TM gap above band 2 of a rectangular photonic crystal of round rods, with plane group pm

Light in the plane of an infinite crystal obeys −∇²E = (2πν)² εE, for the field perpendicular to the plane, where ν is 1 over the vacuum wavelength. The cell is spanned by perpendicular vectors of lengths 1 and 1.5. With centres in fractional coordinates, ε = 4 in a disc of radius 0.13 centred at (0, 0); ε = 4 in a disc of radius 0.18 centred at (1/2, 3/4); and ε = 1 elsewhere. Bound max ν₂(k) and min ν₃(k) over the Brillouin zone.

Bounds, including that on |k|, are rounded outwards (lower ones down, upper ones up). So are the percentages that bound gap/midgap, which come from the printed bounds on ν.

Wave vectors are listed in the reciprocal basis, so exp(2πi G·r) is periodic for integers G = (h, j), and |G|² = h² + (4/9)j². The discs fill f = π×0.13²/1.5 ≈ 0.03540 and π×0.18²/1.5 ≈ 0.06786 of the cell. So ε has mean 1.310 and Fourier coefficients 3 × Σ f F S, where F = 2J₁(x)/x at x = 2π|G| × radius, and S is the mean of exp(−2πi G·r) over the centres. These are the first few, with each entry calculated from unrounded values:

G | G² | x | F | S | coefficient
(0, 1) | 4/9 | 0.54, 0.75 | 0.963, 0.931 | 1, i | 0.102 + 0.189i
(1, 0) | 1 | 0.82, 1.13 | 0.919, 0.848 | 1, −1 | −0.075
(1, 1) | 13/9 | 0.98, 1.36 | 0.884, 0.786 | 1, −i | 0.094 − 0.160i
(0, 2) | 16/9 | 1.09, 1.51 | 0.859, 0.741 | 1, −1 | −0.060
(1, 2) | 25/9 | 1.36, 1.88 | 0.786, 0.617 | 1, 1 | 0.209
(2, 0) | 4 | 1.63, 2.26 | 0.702, 0.483 | 1, 1 | 0.173
(0, 3) | 4 | 1.63, 2.26 | 0.702, 0.483 | 1, −i | 0.074 − 0.098i

Write [g] for a function's matrix in the kept plane waves. Ritz's method, with [ε], gives upper bounds. By Cauchy–Schwarz, multiplication by a positive g is at least the operator that is [1/g]⁻¹ on those waves and 0 on the rest. Apply that to g = c − ε, with a constant c > 4. The omitted waves then decouple and see ε = c. So replacing [ε] by c − [1/g]⁻¹ gives lower bounds, so long as each omitted wave has |k + G|² ≥ cν².

For example, at k = (0, 1/2) keep the two waves with |k + G|² = 1/9, the next having 1. The better standing wave puts 0.1033 + 0.0718 of its square in the discs, so its Ritz value is ν² ≈ (1/9)/(0.1751×4 + 0.8249×1), and ν₁ ≤ 0.270. For ν = 0.26, c ≈ 14.79, and the replacement's larger eigenvalue is c − 1/(0.1751×0.092678 + 0.8249×0.072516) ≈ 1.640, at most |k|²/ν² ≈ 1.644. So ν₁ ≥ 0.26 there.

Symmetry and time reversal leave 1/4 of the zone, a quadrilateral with corners Γ = (0, 0), Y = (0, 1/2), X = (1/2, 0) and S = (1/2, 1/2). There |k| ≤ 0.601, so c = (least omitted |G| − 0.601)²/0.74², rounded down, serves up to ν = 0.74. Where a coarse search puts the edges:

waves | next G² | c | ν₂ at (1/4, 0) | ν₃ at (3/8, 1/2) | time
15 | 4 | 3.57 | ≤ 0.552, no lower bound | ≤ 0.581, no lower bound | 4 ms
47 | 97/9 | 13.1 | [0.5383, 0.5435] | [0.5692, 0.5737] | 15 ms
133 | 256/9 | 40.8 | [0.54215, 0.54310] | [0.57236, 0.57308] | 82 ms
349 | 676/9 | 118 | [0.54280, 0.54299] | [0.57284, 0.57299] | 0.99 s

With 349 waves, the symmetry points and corners have:

k | vacuum ν² | ν₂ | ν₃
Γ | 0, 4/9 (×2) | [0.538, 0.539] | [0.588, 0.590]
Y | 1/9 (×2), 1 (×2) | [0.316, 0.317] | [0.688, 0.689]
X | 1/4 (×2), 25/36 (×4) | [0.437, 0.438] | [0.689, 0.690]
S | 13/36 (×4) | [0.486, 0.488] | [0.587, 0.588]

The quadratic form is convex in k. So on a triangle, the top Ritz value in the centre's two lowest states is greatest at a corner, and bounds ν₂ from above. Five triangles give ν₂ ≤ 0.5699:

corners | its ν there
Γ, Y, (1/4, 1/4) | 0.5675, 0.3238, 0.4826
Γ, (1/4, 0), (1/4, 1/4) | 0.5550, 0.5699, 0.4897
(1/4, 0), X, (1/4, 1/4) | 0.5567, 0.4900, 0.5508
(1/4, 1/4), Y, S | 0.4831, 0.3224, 0.5608
(1/4, 1/4), X, S | 0.5669, 0.4707, 0.5177

For ν₃, take the lower-bound form, replace it by its tangent in k at the centre, and add a large penalty, of rank two, on its own two lowest states there. The least eigenvalue is then at most ν₃², and concave in k, so it's least at a corner. Five triangles give ν₃ ≥ 0.4948:

corners | its ν there
Γ, Y, (1/4, 1/4) | 0.5466, 0.6731, 0.6062
Γ, X, (1/4, 1/4) | 0.5376, 0.5369, 0.5963
(1/4, 1/4), Y, (1/4, 1/2) | 0.6086, 0.6769, 0.6229
(1/4, 1/4), (1/4, 1/2), S | 0.6104, 0.6184, 0.4948
(1/4, 1/4), X, S | 0.5365, 0.6518, 0.5300

Now bisect the worst cell repeatedly, each half keeping its parent's bound if that is better.

triangles | max ν₂ ≤ | min ν₃ ≥ | gap/midgap ≥ | time
2 + 2 | 0.6369 | 0.4074 | not proved | 0.6 s
5 + 5 | 0.5699 | 0.4948 | not proved | 2.0 s
20 + 20 | 0.5523 | 0.5567 | 0.7% | 9.0 s
80 + 80 | 0.5453 | 0.5619 | 2.9% | 37 s
240 + 240 | 0.5452 | 0.5619 | 3.0% | 110 s

So 0.5452 < ν < 0.5619 has no TM mode. Conversely ν₂ ≥ 0.5450 at (13/64, 0) and ν₃ ≤ 0.5621 at about (0.426, 0.500), which encloses both edges and limits the ratio to 3.1%. Before rounding, the cutoff's uncertainty in those two levels makes up nearly all of the enclosures' combined width. Those two Ritz states hold 63% and 18% of their electric energy where ε = 4.

TE modes fill this gap: band 2 runs from below 0.327 at Y to above 0.614 at Γ.

With 147 waves and other sizes:

radius | max ν₂ | min ν₃
0.115, 0.165 | [0.561, 0.564] | [0.569, 0.570]
0.125, 0.175 | [0.549, 0.552] | [0.564, 0.565]
0.135, 0.185 | [0.538, 0.540] | [0.558, 0.560]
0.145, 0.195 | [0.527, 0.529] | [0.552, 0.554]

Raising ε anywhere lowers every frequency, so 0.552 < ν < 0.558 stays free of TM modes even if each radius errs independently by up to 0.005.